Raising a lower bound a few operators at a time: two N–H σ bonds and one lone pair of hydroxylamine with its N–H3 and N–H4 bonds stretched to 2.05 Å

Hydroxylamine (H₃NO, SMILES NO), with its N–H3 and N–H4 bonds stretched from 1.02 to 2.05 Å. We keep 6 electrons in 5 localized RHF/cc-pVDZ orbitals, and freeze the other 12. Filled in the mean field: 1 = σ(N–H3), 2 = σ(N–H4), 3 = s(N). Empty: 4 = σ*(N–H3), 5 = σ*(N–H4).

Let a_p and b_p remove an up and a down electron from orbital p, and E_pq = a_p†a_q + b_p†b_q. Then H = Σ h_pq E_pq + ½ Σ (pq|rs) (E_pq E_rs − δ_qr E_ps) is defined by these rounded integrals, with h_pq = h_qp and (pq|rs) = (qp|rs) = (rs|pq). Any others are set to zero. That can drop small repulsion integrals, apart from their mean field, which we add to h. With that and the rounding, this H is only a model of the active space. Energies are in millihartree.
h11 = −2365, h22 = −2365, h33 = −3265, h44 = −2202, h55 = −2202, h12 = −186, h13 = −130, h14 = −575, h15 = 4, h23 = −130, h24 = 4, h25 = −575, h34 = −30, h35 = −30, h45 = 138
(11|11) = 469, (11|22) = 330, (11|33) = 440, (11|44) = 469, (11|55) = 326, (22|22) = 469, (22|33) = 440, (22|44) = 326, (22|55) = 469, (33|33) = 780, (33|44) = 454, (33|55) = 454, (44|44) = 497, (44|55) = 328, (55|55) = 497
(12|12) = 22, (13|13) = 48, (14|14) = 182, (15|15) = 16, (23|23) = 48, (24|24) = 16, (25|25) = 182, (34|34) = 55, (35|35) = 55, (45|45) = 21
(11|12) = 29, (11|13) = 34, (11|14) = 32, (11|15) = −14, (11|23) = 6, (11|24) = 27, (11|25) = 110, (11|34) = 33, (11|35) = −5, (11|45) = −12, (22|12) = 29, (22|13) = 6, (22|14) = 110, (22|15) = 27, (22|23) = 34, (22|24) = −14, (22|25) = 32, (22|34) = −5, (22|35) = 33, (22|45) = −12, (33|12) = 45, (33|13) = −20, (33|14) = 191, (33|15) = −7, (33|23) = −20, (33|24) = −7, (33|25) = 191, (33|34) = −19, (33|35) = −19, (33|45) = −62, (44|12) = 20, (44|13) = 22, (44|14) = 13, (44|15) = −21, (44|23) = 4, (44|24) = 24, (44|25) = 115, (44|34) = 25, (44|35) = −5, (44|45) = −17, (55|12) = 20, (55|13) = 4, (55|14) = 115, (55|15) = 24, (55|23) = 22, (55|24) = −21, (55|25) = 13, (55|34) = −5, (55|35) = 25, (55|45) = −17
(12|13) = 7, (12|14) = 35, (12|15) = 10, (12|23) = 7, (12|24) = 10, (12|25) = 35, (12|34) = 5, (12|35) = 5, (13|14) = 6, (13|23) = 6, (13|24) = 9, (13|25) = 4, (13|34) = 49, (13|35) = −6, (13|45) = 5, (14|15) = 14, (14|23) = 4, (14|24) = −12, (14|25) = 65, (14|35) = 3, (14|45) = −34, (15|23) = 9, (15|24) = 3, (15|25) = −12, (15|35) = 10, (15|45) = 10, (23|25) = 6, (23|34) = −6, (23|35) = 49, (23|45) = 5, (24|25) = 14, (24|34) = 10, (24|45) = 10, (25|34) = 3, (25|45) = −34, (34|35) = −20, (34|45) = 5, (35|45) = 5

E₀ is the lowest energy of this finite-basis H for N↑ = 3 up and N↓ = 3 down electrons. Write u_p = a_p†a_p and d_p = b_p†b_p for the occupations. ⟨H⟩ is linear in the moments, the expectation values of normal-ordered products, which make up the reduced density matrices (RDMs). As H is real, we can take the state to be real, so that a product and its adjoint have the same moment. We also average every state over exchanging up and down, so that ⟨d1⟩ = ⟨u1⟩ and so on. Minimizing ⟨H⟩ over all values of the moments that meet a chosen set of necessary conditions is a semidefinite program, and gives a lower bound (the variational 2-RDM method, or bootstrap).

The N-representability conditions that we impose are:
- Sum rules: ⟨(N↑ − 3)X⟩ = ⟨(N↓ − 3)X⟩ = 0, where X is 1, a_p†a_q or b_p†b_q.
- Box bounds: a product of occupations has a moment between 0 and 1, and any other moment is within ±0.5.
- ⟨A†A⟩ ≥ 0 for each single operator A that is a product of one or two creators or annihilators.
- The square O†O has ⟨O†O⟩ ≥ 0 for every real combination O of the operators in a chosen basis, so that their moment matrix ⟨A†B⟩ is positive semidefinite. It has a block for each way of changing N↑ and N↓, up to exchanging them: a†a (with b†b and 1), a†b, aa, ba, a†a†, a†b†, a and a†. Complete blocks give the P (pair), Q (hole pair) and G (particle–hole) conditions.

This H is small enough to diagonalize, so we do that first. To make a trial state, we take the main kets of the exact lowest state, and optimize and round their amplitudes. This trial state, which we don't normalize, gives an upper bound. In its kets, pq creates the singlet pair a_p†b_q† + a_q†b_p†, and pp creates a_p†b_p†.
ψ = 100|11 22 33⟩ − 43|11 33 55⟩ − 43|22 33 44⟩ + 18|33 44 55⟩ − 12|11 24 33⟩ − 11|15 22 33⟩ − 7|11 23 55⟩ + 7|12 33 45⟩ − 7|13 22 44⟩ + 5|11 22 34⟩ + 5|11 22 35⟩ + 5|24 33 55⟩ + 4|15 33 44⟩ − 3|11 22 44⟩ − 3|11 22 55⟩ + 3|13 44 55⟩ − 2|11 25 33⟩ − 2|11 33 45⟩ − 2|14 22 33⟩ − 2|22 33 45⟩ + 2|23 44 55⟩ − |11 34 55⟩ + |13 24 55⟩ + |15 23 44⟩
Its energy is U ≈ −9838.494, and its correlation energy, counted from its first ket, is 170. The orbitals hold 1.67, 1.66, 1.98, 0.35 and 0.35 electrons, each rounded separately. By the gap we mean U minus the lower bound, and by a gain or loss a rise or fall of the lower bound. We also solve with complete blocks beforehand, and use that bound and E₀ to judge our progress and decide when to stop.

We start with the operators that come nearest to annihilating ψ, those whose ⟨A†A⟩ in ψ is under 0.3 times its average over all states with this number and spin:
Block a†a: a1†a5, a2†a4, a3†a1, a3†a2, a3†a4, a3†a5, u4, u5, b1†b5, b2†b4, b3†b1, b3†b2, b3†b4, b3†b5, d4, d5
Block a†b: a1†b1, a1†b5, a2†b2, a2†b4, a3†b1, a3†b2, a3†b3, a3†b4, a3†b5, a4†b4, a5†b5
Block aa: a4a1, a5a2, a5a4
Block ba: b4a1, b5a2, b1a4, b5a4, b2a5, b4a5
Block a†a†: all but a1†a5†, a2†a4† and a4†a5†
Block a†b†: all but a1†b1†, a1†b5†, a2†b2†, a2†b4†, a4†b2†, a4†b4†, a4†b5†, a5†b1†, a5†b4† and a5†b5†
Block a: a4, a5
Block a†: a3†
The bound is then −13062.

At each step we look for single operators or small groups that would rule out the current minimizer, and shortlist them, mainly by cheap estimates that use ψ. We try each candidate by solving again, and keep the one that raises the bound most per operator. Those that we show or work through are picked afterwards: the winner, and a sample that favours large gains and violations. Choices are made before rounding, and ties or very near ties are broken arbitrarily. Gains, losses and computed bounds follow from the rounded gaps, so a very small gain or loss shows as zero. Moments, matrix entries, weights and other diagnostics are each rounded from unrounded values, so they can disagree in the last digits, or show as zero when small. Numbers are computed in floating point unless they are called proved. Proved bounds are rounded outwards, and the windows between them come from the printed numbers, as do percentages. By the minimizer we mean the optimal moments, taken near their analytic centre if they aren't unique.

In tables, O combines the new operators, and perhaps some already in the basis, so that its square has a negative average at the minimizer.

Steps 1 to 6, showing only what we keep:
step | gap | add | O | ⟨O†O⟩ | in ψ | gain
1 | 3224 | a1†b1† | a1†b1† − 0.7 a1†b4† − 0.7 a4†b1† | −1.5 | 0.18 | 316
2 | 2908 | a2†b2† | a2†b2† + 0.6 a1†b2† + 0.6 a2†b1† | −2.0 | 0.18 | 369
3 | 2539 | a4†b4† | a4†b4† − 0.7 a1†b4† − 0.7 a4†b1† | −1.8 | 0.79 | 337
4 | 2202 | a5†b5† | a5†b5† − 0.7 a2†b5† − 0.7 a5†b2† | −1.8 | 0.79 | 353
5 | 1849 | a1†b5†, a4†b2†, a4†b5† | a1†b5† + a4†b2† + a4†b5† | −4.4 | 1.0 | 1260
6 | 589 | a4†a5† | a4†a5† + 0.9 a1†a2† + 0.9 a1†a3† | −1.4 | 0.71 | 96

The dual solution is a certificate: it writes ⟨H⟩ as the bound plus nonnegative terms, such as weighted squares. A term's slack is its value in ψ, so the slacks add up to the gap and show where the bound, or ψ, falls short. In a tight certificate, an operator's square can therefore have a large weight only if the operator nearly annihilates ψ. A certificate's split into squares isn't unique, so squares that we quote in different places can come from different splits.

Step 7. The gap is 493. We try 31 candidates, and show 7.
Terms with most slack, taking at most one from each block: 260(0.5 − ⟨a1†a5†a4a2⟩) has 140; the square of a1†b5† + a4†b2† + 0.96 a1†b2† + 0.88 a4†b5† + … with weight 129 has 89; the square of a1†a2† + 0.59 a4†a5† + 0.17 a2†a5† − 0.17 a1†a4† + … with weight 207 has 64.
The off-diagonal moments that lower the minimizer's energy most, relative to ψ, are ⟨u5a1†a4⟩ = −0.44 (0.00 in ψ; coefficient 420 in ⟨H⟩, counting every term with this moment), ⟨u4a2†a5⟩ = −0.44 (0.00 in ψ; coefficient 420 in ⟨H⟩) and ⟨a1†a5†a4a2⟩ = 0.5 (−0.04 in ψ; coefficient −260 in ⟨H⟩).
add | O | ⟨O†O⟩ | in ψ | gain
a2†a5 | a3†a4 − 0.8 a2†a5 | −0.63 | 0.11 | 15
a5†b2 | a4†b4 − 0.6 a5†b2 | −0.19 | 0.31 | 13
a5a1, a4a2 | a5a1 − a4a2 | −1.0 | 0.35 | 154
b5a1, b2a4 | b4a5 + 0.7 b5a1 + 0.7 b2a4 | −1.1 | 0.18 | 60
a1†a5† | a1†a5† + a2†a3† | −1.0 | 0.13 | 24
a1†a5†, a2†a4† | a1†a5† − a2†a4† − 0.8 a1†a2† | −2.3 | 0.36 | 176
a5†b4† | a1†b5† + a4†b2† + a5†b4† | −1.2 | 1.0 | 41
We keep a1†a5† and a2†a4†. The new certificate has a2†a4† in the square of a2†a4† − 0.93 a1†a5† + 0.34 a2†a5† − 0.32 a4†a5† + …, with weight 140, and its cross terms with a2†a4† supply all of the coefficient −260 of ⟨a1†a5†a4a2⟩ in ⟨H⟩.

If a square averages to −v at the minimizer, forcing it up to zero should raise the bound by about kv²/2, where k is its stiffness. A new operator often gains more than that, since it allows other squares too. One extra solve gives the stiffness of every square: 1/k = gᵀ(∇²Φ)⁻¹g, where g is the gradient of that average with respect to the independent moments, and Φ = −μ Σ log det is the interior-point solver's barrier, summed over the blocks and scalar inequalities, at the central path's point with μ = gap/200. These estimates can be a poor guide, so we leave them out at steps where box bounds account for much of the gap.

Step 8. The gap is 317. We try 30 candidates, and show 8.
Slack in each block or other part of the certificate, leaving out any that rounds to zero: box bounds 40, a†a 25, a†b 3, ba 1, a†a† 102, a†b† 146.
(a) The minimizer has ⟨a1†b5†b4a5⟩ = −0.5 (0.00 in ψ; coefficient 40 in ⟨H⟩) and ⟨a2†b4†b5a4⟩ = −0.5 (0.00 in ψ; coefficient 40 in ⟨H⟩). For A = a1†b5†, B = a4†b2† and C = a5†b4†,
⟨A†A⟩ = 1 − ⟨u1⟩ − ⟨u5⟩ + ⟨u1d5⟩ = 0.28
⟨A†B⟩ = ⟨a1†b5†b2a4⟩ = −0.19, ⟨B†B⟩ = 1 − ⟨u2⟩ − ⟨u4⟩ + ⟨u2d4⟩ = 0.28
⟨A†C⟩ = ⟨a1†b5†b4a5⟩ = −0.5, ⟨B†C⟩ = ⟨a2†b4†b5a4⟩ = −0.5, ⟨C†C⟩ = 1 − ⟨u4⟩ − ⟨u5⟩ + ⟨u4d5⟩ = 0.63
So O = A + B + C has ⟨O†O⟩ = −1.2, against 1.0 in ψ.
Adding a5†b4† would give the enlarged matrix the lowest eigenvalue −0.52, whose eigenvector's square has stiffness 950, which suggests a gain of 128. It gains 42.
(b) The minimizer has ⟨a2†b4†b5a4⟩ = −0.5 (0.00 in ψ; coefficient 40 in ⟨H⟩), ⟨u4⟩ = 0.33, ⟨u5⟩ = 0.33, ⟨u2d5⟩ = 0.02 and ⟨u4d4⟩ = 0.07. For O = a2†b5 − a4†b4,
⟨O†O⟩ = [⟨u5⟩ − ⟨u2d5⟩] + [⟨u4⟩ − ⟨u4d4⟩] + 2⟨a2†b4†b5a4⟩ = 0.31 + 0.26 − 1.00 = −0.43, against 0.18 in ψ.
Adding a2†b5 would give eigenvalue −0.28 and stiffness 560, so we expect 22. It gains 14.
(c) The minimizer has ⟨u2u4⟩ = 0.18 and ⟨u4u5⟩ = 0.11. For O = b2†b4 + 0.9 a5†a4,
⟨O†O⟩ = [⟨u4⟩ − ⟨u2u4⟩] + 0.81[⟨u4⟩ − ⟨u4u5⟩] + 1.8⟨a2†b4†b5a4⟩ = 0.15 + 0.18 − 0.90 = −0.57, against 0.16 in ψ.
Adding a5†a4 would give eigenvalue −0.34 and stiffness 770, so we expect 45. It gains 19.
Gains from other candidates: b4†b5 → 19; b5†b4 → 19; a1†b4 → 14; b5a1 and b2a4 → 42; b2a4 → 19.
We keep a5†b4†, which puts a pair into σ*(N–H3) and σ*(N–H4).

Step 9. The gap is 275.0. We try 31 candidates, and show 4.
Terms with most slack: the square of a1†b5† + a4†b2† + 0.74 a1†b2† + 0.65 a4†b5† + … with weight 135 has 78; the square of a1†a2† + 0.56 a4†a5† + 0.53 a1†a5† − 0.53 a2†a4† + … with weight 187 has 66; the square of u4 + d4 − u5 − d5 + … with weight 21 has 22.
Off the diagonal, the energy is lowered most by ⟨a1†a4⟩ = 0.031 (−0.002 in ψ; coefficient −2300 in ⟨H⟩), ⟨a2†a5⟩ = 0.031 (−0.002 in ψ; coefficient −2300 in ⟨H⟩) and ⟨a1†a2⟩ = 0.09 (−0.01 in ψ; coefficient −744 in ⟨H⟩).
Gains from some candidates: u1 and d2 → 14.3; d1 → 3.8; a4†b2 → 11.4; a5†b1 → 11.4.
A larger group can help where its members can't. So when progress is slow, we may also add many of a block's operators at once, and repeatedly drop those that the certificate needs least. Of the groups along the way that are small enough for one step (never over 14) and keep over 15% of the gain that the pruning starts with, we take the one that gains most per operator. Blocks that are hardly violated or lack fewer than four operators are left out. A dash means that the operators added gain too little to be worth pruning, or that pruning left no such group.
block | lowest eigenvalue if complete | missing operators | gain from all | group left by pruning | its gain | per operator
a†a | −0.85 | 35 | 263.3 | a1†a4, a2†a5, a4†a1, a5†a2, b1†b4, b2†b5, b4†b5, b5†b2 | 154.1 | 19.3
a†b | −0.41 | 14 | 44.1 | a5†b1, a5†b4 | 12.9 | 6.5
ba | −0.35 | 19 | 46.3 | b1a1, b2a2, b4a2, b2a4, b4a4, b1a5, b5a5 | 36.0 | 5.1
We keep a1†a4, a2†a5, a4†a1, a5†a2, b1†b4, b2†b5, b4†b5 and b5†b2.

Step 10. The gap is 120.9. We try 29 candidates, and show 8.
Terms with most slack: the square of u4 − 0.93 d5 + 0.84 b3†b2 − 0.72 b1†b4 + … with weight 52 has 34; the square of a3†b3† + 0.86 a4†b4† − 0.81 a4†b3† − 0.79 a1†b5† + … with weight 38 has 24; the square of a1†a2† + 0.93 a2†a5† − 0.54 a1†a4† − 0.45 a3†a4† + … with weight 54 has 10.
The minimizer has ⟨a2†b4†b5a4⟩ = −0.22 (0.00 in ψ; coefficient 40 in ⟨H⟩), ⟨a4†b5†b4a5⟩ = −0.18 (0.01 in ψ; coefficient 42 in ⟨H⟩), ⟨u4⟩ = 0.33, ⟨u5⟩ = 0.30, ⟨u2d5⟩ = 0.01, ⟨u4d4⟩ = 0.11, ⟨u5d5⟩ = 0.11 and ⟨d5a2†a5⟩ = 0.09. For O = a4†b4 − 0.8 a2†b5 − 0.8 a5†b5,
⟨O†O⟩ = [⟨u4⟩ − ⟨u4d4⟩] + 0.64[⟨u5⟩ − ⟨u2d5⟩] + 0.64[⟨u5⟩ − ⟨u5d5⟩] + 1.6⟨a2†b4†b5a4⟩ + 1.6⟨a4†b5†b4a5⟩ − 1.28⟨d5a2†a5⟩ = 0.22 + 0.19 + 0.12 − 0.35 − 0.29 − 0.12 = −0.23, against 0.13 in ψ.
Adding a2†b5 would give eigenvalue −0.13 and stiffness 250, so we expect 2.1. It gains 2.9.
Other candidates:
add | lowest eigenvector of the enlarged matrix | eigenvalue −v | eigenvector's square in ψ | k | kv²/2 | gain
u1 | 0.4 b1†b4 + 0.4 d5 − 0.4 u1 − 0.3 u4 + … | −0.11 | 0.17 | 1700 | 10 | 13.8
u3 | 0.4 b1†b4 + 0.4 a2†a5 + 0.4 b2†b5 − 0.3 u3 + … | −0.060 | 0.12 | 1700 | 3.1 | 7.5
a5†a4 | 0.6 b2†b4 + 0.6 a5†a4 + 0.4 b4†b5 − 0.2 b2†b5 + … | −0.18 | 0.090 | 190 | 3.1 | 4.7
d1 | 0.4 b1†b4 − 0.4 d1 + 0.4 u5 + 0.3 a4†a1 + … | −0.13 | 0.19 | 1200 | 10 | 14.7
b2†b1 | 0.4 a1†a4 + 0.4 b2†b1 + 0.4 a5†a2 + 0.3 b2†b5 + … | −0.046 | 0.069 | 2700 | 2.9 | 8.7
b5†b4 | 0.7 a2†a4 + 0.6 b5†b4 − 0.2 a2†a5 − 0.2 a4†a1 + … | −0.14 | 0.080 | 320 | 3.1 | 9.6
b4a4 | 0.6 b4a4 − 0.5 b4a1 − 0.5 b1a4 + 0.3 b5a2 + … | −0.12 | 0.053 | 1300 | 9.4 | 9.0
We keep d1, which counts the down electrons in σ(N–H3).

Step 11. The gap is 106.2. We try 29 candidates, and show 6.
The minimizer has ⟨u4d5⟩ = 0.154 (0.03 in ψ), ⟨u2d4⟩ = 0.254 (0.15 in ψ), ⟨u1u5⟩ = 0.201 (0.13 in ψ), ⟨u1⟩ = 0.76, ⟨u2⟩ = 0.75, ⟨u4⟩ = 0.26, ⟨u5⟩ = 0.24, ⟨u1u2⟩ = 0.53, ⟨u1d4⟩ = 0.055 and ⟨u2u5⟩ = 0.010. For O = u4 − d5 − 0.8 d2 + 0.7 d1,
⟨O†O⟩ = ⟨u4⟩ + ⟨u5⟩ + 0.64⟨u2⟩ + 0.49⟨u1⟩ − 2⟨u4d5⟩ − 1.6⟨u2d4⟩ + 1.4⟨u1d4⟩ + 1.6⟨u2u5⟩ − 1.4⟨u1u5⟩ − 1.12⟨u1u2⟩ = 1.352 (diagonal) − 1.496 (cross terms) = −0.144, against 0.087 in ψ.
Adding d2 would give eigenvalue −0.16 and stiffness 1800, so we expect 23. It gains 32.2.
Other candidates:
add | eigenvector | −v | in ψ | k | kv²/2 | gain
u2 | 0.5 u2 − 0.4 d4 − 0.4 d1 + 0.4 u5 + … | −0.17 | 0.044 | 1500 | 22 | 35.4
a4†a5, b5†b4 | 0.6 b5†b4 + 0.6 a4†a5 + 0.4 a2†a4 − 0.2 a2†a5 + … | −0.40 | 0.11 | 180 | 14 | 21.7
b4†b2 | 0.6 a1†a5 + 0.5 a2†a4 + 0.4 b1†b5 − 0.3 b4†b2 + … | −0.070 | 0.16 | 490 | 1.2 | 4.3
b2a2, b5a5 | 0.6 b5a5 − 0.4 b5a2 − 0.4 b2a5 + 0.3 b2a2 + … | −0.17 | 0.009 | 1200 | 17 | 15.1
a2†b4† | 0.6 a2†b4† + 0.5 a4†b2† + 0.3 a4†b5† + 0.3 a5†b4† + … | −0.11 | 0.24 | 140 | 0.8 | 6.4
We keep u2, which counts the up electrons in σ(N–H4). To see why u2 and d1 go together, note that u2|11 22 33⟩ = d1|11 22 33⟩. So this ket of ψ is annihilated by u2 − d1. Its square averages to 0.27 in ψ, against 0.83 for u2 alone. The new certificate has u2 in the square of d4 − 0.87 u5 + 0.73 d1 − 0.69 u2 + …, with weight 114.

Step 12. The gap is 70.8. We try 29 candidates, and show 7.
Terms with most slack: the square of b1†b4 + 0.58 a1†a4 + 0.52 a4†a1 − 0.46 b3†b1 + … with weight 189 has 19; the square of a3†b3† + 0.68 a5†b3† + 0.65 a4†b4† − 0.56 a4†b3† + … with weight 56 has 18.
Off the diagonal, the energy is lowered most by ⟨a1†a4⟩ = 0.026 (−0.002 in ψ; coefficient −2300 in ⟨H⟩), ⟨a1†a2⟩ = 0.03 (−0.01 in ψ; coefficient −744 in ⟨H⟩) and ⟨a2†a5⟩ = 0.009 (−0.002 in ψ; coefficient −2300 in ⟨H⟩).
The minimizer has ⟨a4†b4†b5a5⟩ = −0.5 (0.00 in ψ; coefficient 42 in ⟨H⟩), ⟨u4⟩ = 0.26, ⟨u5⟩ = 0.23 and ⟨u4u5⟩ = 0.08. For O = a4†a5 + b5†b4,
⟨O†O⟩ = [⟨u5⟩ − ⟨u4u5⟩] + [⟨u4⟩ − ⟨u4u5⟩] + 2⟨a4†b4†b5a5⟩ = 0.15 + 0.18 − 1.00 = −0.67, against 0.30 in ψ.
Adding a4†a5 and b5†b4 would give eigenvalue −0.43 and stiffness 150, so we expect 14. They gain 17.7, and separately they gain 3.5 and 7.8.
Other candidates:
add | eigenvector | −v | in ψ | k | kv²/2 | gain
a5†a4 | 0.7 a5†a4 + 0.6 b4†b5 + 0.3 b2†b4 + 0.1 a2†a4 + … | −0.42 | 0.12 | 130 | 11 | 9.9
b1†b2 | 0.6 a2†a5 + 0.4 b1†b2 + 0.4 b1†b4 + 0.3 b5†b2 + … | −0.028 | 0.030 | 2400 | 0.9 | 3.1
b4†b1 | 0.6 a1†a4 + 0.4 b1†b4 − 0.3 b4†b5 + 0.3 b4†b1 + … | −0.049 | 0.028 | 6100 | 7.3 | 11.5
a4†b2 | 0.7 a2†b4 − 0.5 a2†b2 − 0.4 a1†b1 + 0.3 a4†b2 + … | −0.061 | 0.053 | 500 | 0.9 | 1.5
a4†b5, a5†b4 | 0.7 a4†b5 − 0.7 a5†b4 + 0.09 a5†b5 − 0.08 a4†b4 + … | −0.39 | 0.14 | 130 | 10 | 5.9
b4a4, b5a5 | 0.7 b4a4 + 0.7 b5a5 − 0.08 b5a4 − 0.08 b4a5 + … | −0.39 | 0.15 | 150 | 11 | 5.6
We keep b4†b1, which moves an electron from σ(N–H3) to σ*(N–H3). Note that a1†a4|22 33 44⟩ = b4†b1|11 22 33⟩. These kets have amplitudes −43 and 100 in ψ, so they cancel in a1†a4 + 0.43 b4†b1. Its square averages to 0.016 in ψ, against 0.15 for a1†a4 alone. The new certificate has b4†b1 in the square of a1†a4 + 0.65 b1†b4 − 0.49 b3†b1 + 0.42 b4†b1 + …, with weight 152, and its cross terms with b4†b1 supply 129 of the coefficient 364 of ⟨a1†b1†b4a4⟩ in ⟨H⟩.

Step 13. The gap is 59.3. We try 30 candidates, and show 7.
Slack by part: a†a 22, a†b 3, a†a† 3, a†b† 31.
The minimizer has ⟨u3d5⟩ = 0.21 (0.17 in ψ) and ⟨a2†b4†b5a4⟩ = −0.16 (0.00 in ψ; coefficient 40 in ⟨H⟩). For A = a3†b5, B = a4†b4, C = a5†b5 and D = a5†b2,
⟨A†A⟩ = ⟨u5⟩ − ⟨u3d5⟩ = 0.0137
⟨A†B⟩ = −⟨a3†b4†b5a4⟩ = 0.0084, ⟨B†B⟩ = ⟨u4⟩ − ⟨u4d4⟩ = 0.133
⟨A†C⟩ = −⟨d5a3†a5⟩ = −0.006, ⟨B†C⟩ = −⟨a4†b5†b4a5⟩ = 0.053, ⟨C†C⟩ = ⟨u5⟩ − ⟨u5d5⟩ = 0.087
⟨A†D⟩ = −⟨a2†b3†b5a5⟩ = −0.073, ⟨B†D⟩ = −⟨a2†b4†b5a4⟩ = 0.164, ⟨C†D⟩ = ⟨a2†a5⟩ − ⟨d5a2†a5⟩ = −0.021, ⟨D†D⟩ = ⟨u2⟩ − ⟨u2d5⟩ = 0.74
So O = A − 0.4B + 0.3C + 0.2D has ⟨O†O⟩ = −0.0086, against 0.024 in ψ.
Adding a5†b2 would give eigenvalue −0.016 and stiffness 1900, so we expect 0.2. It gains 0.7.
Other candidates:
add | eigenvector | −v | in ψ | k | kv²/2 | gain
a4†a5, b5†b4 | 0.7 b5†b4 + 0.6 a4†a5 + 0.2 a2†a4 − 0.1 a2†a5 + … | −0.42 | 0.12 | 110 | 10 | 17.3
a5†a4 | 0.7 a5†a4 + 0.6 b4†b5 + 0.2 b2†b4 − 0.1 b2†b5 + … | −0.41 | 0.12 | 110 | 9.2 | 14.6
a4†b5, a5†b4 | 0.7 a4†b5 − 0.7 a5†b4 + 0.08 a5†b5 − 0.08 a4†b4 + … | −0.41 | 0.14 | 110 | 9.2 | 5.8
b2a4 | 0.7 b4a5 + 0.5 b2a4 + 0.3 b5a4 − 0.3 b2a5 + … | −0.068 | 0.054 | 420 | 1.0 | 1.2
b4a4, b5a5 | 0.7 b4a4 + 0.7 b5a5 − 0.07 b5a4 − 0.07 b4a5 + … | −0.40 | 0.15 | 120 | 10 | 4.3
b5a5 | 0.5 b4a1 + 0.5 b1a4 + 0.4 b5a5 − 0.4 b5a4 + … | −0.039 | 0.035 | 540 | 0.4 | 0.5
We keep a5†a4, which moves an electron from σ*(N–H3) to σ*(N–H4).

Step 14. The gap is 44.7. We try 31 candidates, and show 6.
Terms with most slack: the square of d4 − u5 + 0.82 d1 − 0.82 u2 + … with weight 83 has 12; the square of a3†b3† − 0.53 a1†b2† − 0.42 a3†b5† − 0.42 a4†b3† + … with weight 119 has 7.
Off the diagonal, the energy is lowered most by ⟨a1†a2⟩ = 0.04 (−0.01 in ψ; coefficient −744 in ⟨H⟩), ⟨a1†a4⟩ = 0.011 (−0.002 in ψ; coefficient −2300 in ⟨H⟩), ⟨a2†a5⟩ = 0.011 (−0.002 in ψ; coefficient −2300 in ⟨H⟩) and ⟨a1†b2†b5a4⟩ = −0.10 (−0.05 in ψ; coefficient 260 in ⟨H⟩).
add | eigenvector | −v | in ψ | k | kv²/2 | gain
a1†a2 | 0.5 a1†a4 + 0.5 a1†a2 + 0.4 b2†b5 + 0.3 b4†b1 + … | −0.039 | 0.032 | 370 | 0.3 | 6.4
a4†a5 | 0.5 a4†a5 + 0.5 b4†b5 + 0.4 b1†b5 + 0.4 a1†a5 + … | −0.057 | 0.082 | 700 | 1.1 | 3.1
a5†a1 | 0.5 u5 − 0.4 b2†b5 − 0.4 d4 + 0.2 a5†a1 + … | −0.024 | 0.041 | 5200 | 1.5 | 5.0
a5†a3 | 0.5 b2†b5 + 0.3 a5†a2 − 0.3 b3†b5 − 0.09 a5†a3 + … | −0.0045 | 0.014 | 6900 | 0.1 | 0.8
b1a1, b2a4, b4a4 | 0.8 b4a4 + 0.3 b1a1 + 0.3 b5a2 − 0.3 b1a4 + … | −0.071 | 0.013 | 1300 | 3.3 | 5.5
a5†b1† | 0.5 a2†b2† + 0.4 a1†b5† + 0.4 a5†b1† + 0.3 a1†b2† + … | −0.024 | 0.058 | 2000 | 0.6 | 1.2
We keep a1†a2, which moves an electron from σ(N–H4) to σ(N–H3).

Step 15. The gap is 38.3. We try 29 candidates, and show 7.
add | eigenvector | −v | in ψ | k | kv²/2 | gain
a4†a2 | 0.4 u4 − 0.4 d5 − 0.3 u2 + 0.2 a4†a2 + … | −0.021 | 0.035 | 2900 | 0.6 | 3.1
a5†a1 | 0.5 u5 − 0.4 b2†b5 − 0.4 d4 + 0.2 a5†a1 + … | −0.015 | 0.028 | 9100 | 1.0 | 3.1
b5†b4 | 0.5 b5†b4 + 0.5 a5†a4 + 0.4 a2†a4 + 0.4 b2†b4 + … | −0.055 | 0.074 | 920 | 1.4 | 3.8
a2†b5, a5†b1, a5†b2 | 0.5 a2†b5 + 0.5 a5†b5 − 0.4 a1†b1 − 0.4 a4†b4 + … | −0.041 | 0.018 | 1200 | 1.0 | 2.3
a5†b1 | 0.7 a1†b1 − 0.5 a5†b5 + 0.3 a4†b4 − 0.2 a5†b1 + … | −0.024 | 0.020 | 820 | 0.2 | 0.8
b2a2, b5a5 | 0.8 b5a5 + 0.3 b2a2 + 0.3 b4a1 + 0.3 b1a4 + … | −0.054 | 0.0091 | 1100 | 1.6 | 3.5
a2†b4† | 0.5 a2†b4† + 0.4 a1†b5† + 0.3 a2†b1† + 0.3 a3†b5† + … | −0.012 | 0.049 | 1400 | 0.1 | 0.2
We keep b5†b4, which moves an electron from σ*(N–H3) to σ*(N–H4).

Step 16. The gap is 34.5. We try 29 candidates, and show 8.
add | eigenvector | −v | in ψ | k | kv²/2 | gain
a5†a1 | 0.5 b2†b5 − 0.5 u5 + 0.4 d4 − 0.2 a5†a1 + … | −0.019 | 0.029 | 6000 | 1.1 | 3.4
b1†b2 | 0.4 b1†b4 + 0.4 b2†b5 + 0.3 a2†a5 + 0.3 b1†b2 + … | −0.0040 | 0.019 | 13000 | 0.1 | 0.4
b2†b1 | 0.5 b2†b1 + 0.3 b5†b4 − 0.3 u5 + 0.3 b2†b5 + … | −0.027 | 0.041 | 1500 | 0.5 | 2.8
b5†b1 | 0.5 a2†a5 − 0.4 d5 + 0.4 u4 − 0.2 b5†b1 + … | −0.029 | 0.035 | 2500 | 1.1 | 3.8
a2†b1 | 0.7 a2†b2 + 0.4 a3†b5 + 0.3 a3†b3 − 0.3 a2†b1 + … | −0.0044 | 0.016 | 3100 | <0.1 | 0.1
a4†b2 | 0.8 a2†b2 − 0.3 a4†b4 + 0.3 a1†b1 − 0.2 a4†b2 + … | −0.020 | 0.014 | 1000 | 0.2 | 0.7
b5a1, b2a2, b5a5 | 0.8 b5a5 + 0.3 b2a2 − 0.3 b5a2 + 0.2 b1a4 + … | −0.050 | 0.010 | 1800 | 2.3 | 3.7
a5†b1† | 0.4 a2†b1† + 0.4 a5†b1† + 0.4 a1†b2† + 0.3 a1†b5† + … | −0.0087 | 0.036 | 3000 | 0.1 | 0.3
We keep b5†b1, which moves an electron from σ(N–H3) to σ*(N–H4).

Step 17. The gap is 30.7. We try 30 candidates, and show 10.
Slack by part: a†a 19.6, a†b 0.5, a†a† 1.8, a†b† 8.8.
Terms with most slack: the square of d4 + 0.97 d1 − 0.95 u2 + 0.93 a2†a5 + … with weight 62 has 9; the square of a3†b3† − 0.36 a4†b3† − 0.3 a1†b2† − 0.25 a3†b5† + … with weight 234 has 2.9.
add | eigenvector | −v | in ψ | k | kv²/2 | gain
a1†a3 | 0.5 b2†b5 + 0.4 a1†a4 + 0.4 a2†a5 − 0.2 a1†a3 + … | −0.0041 | 0.013 | 58000 | 0.5 | 1.3
u3 | 0.4 b1†b4 + 0.4 u3 + 0.3 a1†a4 − 0.3 d1 + … | −0.017 | 0.010 | 9300 | 1.3 | 3.2
a4†a2 | 0.4 u4 − 0.4 d5 + 0.3 d1 + 0.2 a4†a2 + … | −0.018 | 0.024 | 5200 | 0.8 | 3.1
a4†a5 | 0.5 a4†a5 + 0.5 b4†b5 + 0.4 a1†a5 + 0.4 b1†b5 + … | −0.035 | 0.055 | 1000 | 0.6 | 1.6
b2†b1 | 0.5 b2†b1 + 0.4 a5†a4 + 0.3 b5†b4 + 0.3 a1†a4 + … | −0.026 | 0.046 | 1300 | 0.4 | 1.6
d3 | 0.4 d3 + 0.4 b1†b4 + 0.4 a1†a4 + 0.3 a2†a5 + … | −0.017 | 0.011 | 9400 | 1.4 | 3.2
b4†b2 | 0.4 a1†a4 − 0.4 d4 + 0.3 u5 − 0.2 b4†b2 + … | −0.011 | 0.022 | 14000 | 0.8 | 2.8
a4†b2 | 0.8 a2†b2 − 0.4 a4†b4 − 0.2 a4†b2 + 0.2 a3†b3 + … | −0.025 | 0.019 | 850 | 0.3 | 0.9
b2a2, b5a5 | 0.8 b5a5 + 0.3 b2a2 − 0.2 b5a2 − 0.2 b2a5 + … | −0.035 | 0.0087 | 1700 | 1.0 | 1.9
a2†b4† | 0.5 a2†b4† + 0.4 a4†b2† + 0.4 a1†b1† + 0.3 a4†b3† + … | −0.015 | 0.031 | 1900 | 0.2 | 0.4
We keep u3, which counts the up electrons in s(N). Note that d1|11 22 33⟩ = u3|11 22 33⟩. So this ket of ψ is annihilated by d1 − u3. Its square averages to 0.17 in ψ, against 0.83 for d1 alone.

Step 18. The gap is 27.52. We try 30 candidates, and show 8.
add | eigenvector | −v | in ψ | k | kv²/2 | gain
1 | 0.3 a1†a2 + 0.3 u2 + 0.3 d1 − 0.7 + … | −0.0027 | 0.016 | 9800 | 0.04 | 0.32
a4†a2 | 0.4 d5 − 0.4 u4 − 0.4 d1 − 0.2 a4†a2 + … | −0.020 | 0.017 | 4700 | 0.94 | 3.89
a4†a3 | 0.5 b3†b4 − 0.4 b1†b4 + 0.4 b3†b2 + 0.09 a4†a3 + … | −0.0042 | 0.011 | 4500 | 0.04 | 0.51
a4†a5 | 0.5 b4†b5 + 0.5 a4†a5 + 0.4 a1†a2 + 0.3 b1†b5 + … | −0.034 | 0.054 | 1000 | 0.58 | 1.58
b2†b1 | 0.5 b2†b1 + 0.4 a5†a4 + 0.3 b5†b4 + 0.3 a2†a4 + … | −0.031 | 0.048 | 1200 | 0.58 | 2.35
b4†b2 | 0.4 d4 − 0.4 a1†a4 + 0.3 d1 + 0.2 b4†b2 + … | −0.014 | 0.018 | 12000 | 1.2 | 3.96
b2a2, b1a5, b5a5 | 0.8 b5a5 + 0.4 b2a2 − 0.3 b2a5 − 0.2 b5a2 + … | −0.038 | 0.010 | 1900 | 1.4 | 2.78
b2a2, b5a5 | 0.8 b5a5 + 0.4 b2a2 − 0.2 b5a2 − 0.2 b2a5 + … | −0.034 | 0.010 | 1600 | 0.92 | 1.67
We keep b4†b2, which moves an electron from σ(N–H4) to σ*(N–H3).

With 28 operators added, the bound is −9862.05 and the gap is 23.56. We stop here to keep the program small.

To judge what completing one block would gain, we can add up kv²/2 over the negative eigenvectors that it would have at the last minimizer:
block | lowest eigenvalue | Σ kv²/2 | gain
a†a | −0.070 | 4.0 | 11.89
a†b | −0.055 | 1.6 | 4.06
aa | 0.0010 | 0 | 0.00
ba | −0.070 | 2.4 | 5.72
a†b† | −0.026 | 0.42 | 0.68
Completing every block, which gives all of P, Q and G, would leave a gap of 8.45. Adding the T1 and T2 conditions as well, ⟨O†O + OO†⟩ ≥ 0 for every cubic O, would leave 2.935.

To see which of the first 17 choices still matter, we take each out of the final basis in turn:
operators | gain when added | loss if removed now
a1†b1† | 316 | 91.7
a2†b2† | 369 | 98.7
a4†b4† | 337 | 63.1
a5†b5† | 353 | 65.0
a1†b5†, a4†b2†, a4†b5† | 1260 | 49.6
a4†a5† | 96 | 0.25
a1†a5†, a2†a4† | 176 | 0.95
a5†b4† | 42 | 1.04
a1†a4, a2†a5, a4†a1, a5†a2, b1†b4, b2†b5, b4†b5, b5†b2 | 154.1 | 225.5
d1 | 14.7 | 22.6
u2 | 35.4 | 19.3
b4†b1 | 11.5 | 20.9
a5†a4 | 14.6 | 11.0
a1†a2 | 6.4 | 7.1
b5†b4 | 3.8 | 4.57
b5†b1 | 3.8 | 4.51
u3 | 3.2 | 4.32

The sum-of-squares certificate for the conditions that we chose, rounded to rational numbers and verified in exact arithmetic, proves E₀ ≥ −9862.06. These are some of its main squares:
weight | operator | slack
553 | a3†b3† + 0.1 a4†b4† + 0.1 a5†b5† + 0.1 a5†b2† + … | 2.1
232 | a4†b3† + 0.45 a1†b3† + 0.45 a1†b1† + 0.31 a3†b1† + … | 0.7
185 | a3†b5† + 0.75 a3†b2† + 0.56 a2†b2† + 0.36 a1†b2† + … | 0.6
177 | a1†a4 + 0.75 b1†b4 + 0.5 b4†b1 + 0.47 b2†b5 + … | 3.8
133 | a2†a5 + 0.82 b2†b5 + 0.7 d4 + 0.62 d1 + … | 5.1
54 | d4 − 0.87 u5 + 0.76 d1 − 0.6 u2 + … | 2.1
Since a3†b3† puts an electron into the nearly full s(N), it nearly annihilates ψ, and its square averages to only 0.0012 there.

With the trial state, we have proved −9862.06 ≤ E₀ ≤ −9838.49, a window of 23.57, or 14% of ψ's correlation energy. Our earlier diagonalization gave E₀ ≈ −9841.11, so the lower bound is off by 20.95 and the upper by 2.62.